Spectral gap of a quantum graph with 14 vertices and 22 wires

The wires are AB, AC, AK, BL, BM, CD, CE, DG, DI, EF, EN, FL, FM, GH, GJ, GL, HI, HK, IL, JK, JM, LM of length 1. The Hamiltonian is −d²/dx², with ψ continuous and outgoing slopes that add up to zero at each vertex, so λ₁ = 0. Bound the gap λ₂. How far does it rise when two vertices are merged?

Bounds are rounded outwards (lower ones down, upper ones up). Percentages and ratios come from the printed bounds.

Cutting EN disconnects the graph, so rearrangement compares it only with an interval of the same length 22 (Nicaise): λ₂ ≥ π²/484 ≥ 0.0203.

From above, take ψ linear on each wire, with A = 0, B = 0, C = 4, D = −1, E = 9, F = 4, G = −3, H = −4, I = −3, J = −3, K = −3, L = −1, M = 0, N = 12.

wire | ℓ | ∫ψ′² | ∫ψ | ∫ψ²
AB | 1 | 0 | 0 | 0
AC | 1 | 16 | 2 | 16/3
AK | 1 | 9 | −3/2 | 3
BL | 1 | 1 | −1/2 | 1/3
BM | 1 | 0 | 0 | 0
CD | 1 | 25 | 3/2 | 13/3
CE | 1 | 25 | 13/2 | 133/3
DG | 1 | 4 | −2 | 13/3
DI | 1 | 4 | −2 | 13/3
EF | 1 | 25 | 13/2 | 133/3
EN | 1 | 9 | 21/2 | 111
FL | 1 | 25 | 3/2 | 13/3
FM | 1 | 16 | 2 | 16/3
GH | 1 | 1 | −7/2 | 37/3
GJ | 1 | 0 | −3 | 9
GL | 1 | 4 | −2 | 13/3
HI | 1 | 1 | −7/2 | 37/3
HK | 1 | 1 | −7/2 | 37/3
IL | 1 | 4 | −2 | 13/3
JK | 1 | 0 | −3 | 9
JM | 1 | 9 | −3/2 | 3
LM | 1 | 1 | −1/2 | 1/3
all | 22 | 180 | 2 | 298

With its mean removed, λ₂ ≤ 180/(298 − 2²/22) = 55/91 ≤ 0.6044.

On all such functions, ∫ψ′² − 0.57∫ψ² has the diagonal (2.43, 2.43, 2.43, 2.43, 2.43, 2.43, 3.24, 2.43, 2.43, 2.43, 2.43, 4.05, 3.24, 0.81) and the off-diagonals −1.095 for ℓ = 1. Of its pivots 2.43, 1.94, 1.81, 1.77, 1.52, 1.64, 2.40, 1.93, 0.158, −1.93, 29.5, 4.68, 2.36, 0.051, one is negative, so these functions' gap exceeds 0.57. The rest of a general ψ vanishes at the vertices, adds its energy without a cross term, and costs at least π². By Cauchy–Schwarz, 1/λ₂ ≤ 1/0.57 + 1/π², so λ₂ ≥ 0.5388. Dividing the wires into equal elements, the same two arguments give:

length | nodes | lower | upper | width/upper | time
1 | 14 | 0.563 | 0.598 | 5.9% | 3 ms
1/2 | 36 | 0.5685 | 0.5769 | 1.5% | 4 ms
1/4 | 80 | 0.5696 | 0.5718 | 0.38% | 8 ms
1/8 | 168 | 0.56992 | 0.57044 | 0.091% | 30 ms

On a wire of length ℓ, a solution of energy k² is fixed by its end values, which allows an exact count. The number of levels below k² is Σ⌊kℓ/π⌋ plus the number of negative Gaussian pivots of the vertex matrix with diagonal Σ cot kℓ and off-diagonals −1/sin kℓ.

Here every kℓ is below π, so only the pivots count.

k | pivots, A to N | count
0.75499 | 3.19, 2.52, 2.34, 2.28, 1.92, 2.08, 3.05, 2.49, −0.160, 10.6, 14.9, 5.86, 2.88, 5.6×10⁻⁶ | 1
0.755 | 3.19, 2.52, 2.34, 2.28, 1.92, 2.08, 3.05, 2.49, −0.160, 10.5, 14.9, 5.86, 2.88, −3.7×10⁻⁵ | 2

The count alone gives 0.570009 ≤ λ₂ ≤ 0.570025, and its lower bound is 28 times the first one.

Merging is one constraint, so the new gap lies between λ₂ and λ₃. The same count gives λ₃ ≤ 0.8828, and is repeated for seven of the 91 pairs, starting where the trial ψ differs most.

merged | trial ψ at its vertices | new λ₂ ≥ | new λ₂ ≤ | change of midpoint
H with N | −4, 12 | 0.88194 | 0.88196 | +55%
E with K | 9, −3 | 0.88269 | 0.88270 | +55%
C with J | 4, −3 | 0.66345 | 0.66346 | +16%
A with F | 0, 4 | 0.59750 | 0.59751 | +4.8%
B with I | 0, −3 | 0.57937 | 0.57938 | +1.6%
D with K | −1, −3 | 0.58146 | 0.58147 | +2.0%
H with K | −4, −3 | 0.57251 | 0.57252 | +0.44%

Among these, the largest rise is 55%, for E with K.